Sturm sequences for eight bosons that pair into molecules

Atoms a and molecules b are bosons with a†a + 2b†b = 8, and H = Ub†²b² + δb†b + g(b†a² + h.c.). Enclose the two lowest levels E₀ and E₁ for
  (a) U = 2, δ = −1, g = 3
  (b) U = −1, δ = 1, g = 3
  (c) U = 1, δ = −1, g = 3
  (d) U = 3, δ = 4, g = 1

Bounds are rounded outwards (lower ones down, upper ones up), and square roots are rounded up. Percentages come from the rounded numbers as printed, and are rounded up.

(a) In the states with k molecules, for k = 0 to 4, H is tridiagonal, and the squared element from k to k + 1 is cₖ = g²(k + 1)(8 − 2k)(7 − 2k). The diagonal is d = (0, −1, 2, 9, 20), and c = (504, 540, 324, 72). With √c ≤ (22.5, 23.3, 18, 8.5), Gershgorin gives E₀ ≥ −46.8. Gaussian elimination writes H − E as a sum of squares, weighted by the pivots q₀ = d₀ − E and qₖ₊₁ = dₖ₊₁ − E − cₖ/qₖ. By Sylvester's law of inertia, as many are negative as there are levels below E. They are exact fractions, shown rounded:
E | pivots (rounded) | levels below E
−35 | 35.00, 19.60, 9.45, 9.71, 47.59 | 0
−34 | 34.00, 18.18, 6.29, −8.50, 62.47 | 1
−9 | 9.00, −48.00, 22.25, 3.44, 8.06 | 1
−8 | 8.00, −56.00, 19.64, 0.51, −114.45 | 2
So −35 < E₀ < −34 and −9 < E₁ < −8. E₁ − E₀ is 26 to within 3.9%.

(b) The diagonal is d = (0, 1, 0, −3, −8), and c = (504, 540, 324, 72). With √c ≤ (22.5, 23.3, 18, 8.5), Gershgorin gives E₀ ≥ −44.8.
E | pivots (rounded) | levels below E
−35.4 | 35.40, 22.16, 11.03, 3.04, 3.70 | 0
−35.3 | 35.30, 22.02, 10.78, 2.24, −4.80 | 1
−16.7 | 16.70, −12.48, 59.97, 8.30, 0.02 | 1
−16.6 | 16.60, −12.76, 58.91, 8.10, −0.29 | 2
So −35.4 < E₀ < −35.3 and −16.7 < E₁ < −16.6. E₁ − E₀ is 18.7 to within 0.6%.

(c) The diagonal is d = (0, −1, 0, 3, 8), and c = (504, 540, 324, 72). With √c ≤ (22.5, 23.3, 18, 8.5), Gershgorin gives E₀ ≥ −46.8.
E | pivots (rounded) | levels below E
−35.5 | 35.50, 20.30, 8.90, 2.11, 9.32 | 0
−35.4 | 35.40, 20.16, 8.62, 0.80, −46.18 | 1
−11.9 | 11.90, −31.45, 29.07, 3.75, 0.72 | 1
−11.8 | 11.80, −31.91, 28.72, 3.52, −0.66 | 2
So −35.5 < E₀ < −35.4 and −11.9 < E₁ < −11.8. E₁ − E₀ is 23.6 to within 0.5%.

(d) The diagonal is d = (0, 4, 14, 30, 52), and c = (56, 60, 36, 8). With √c ≤ (7.5, 7.8, 6, 2.9), Gershgorin gives E₀ ≥ −11.3.
E | pivots (rounded) | levels below E
−7 | 7.00, 3.00, 1.00, 1.00, 51.00 | 0
−6.9 | 6.90, 2.78, −0.65, 92.18, 58.81 | 1
5.5 | −5.50, 8.68, 1.59, 1.84, 42.16 | 1
5.6 | −5.60, 8.40, 1.26, −4.24, 48.29 | 2
So −7 < E₀ < −6.9 and 5.5 < E₁ < 5.6. E₁ − E₀ is 12.5 to within 0.8%.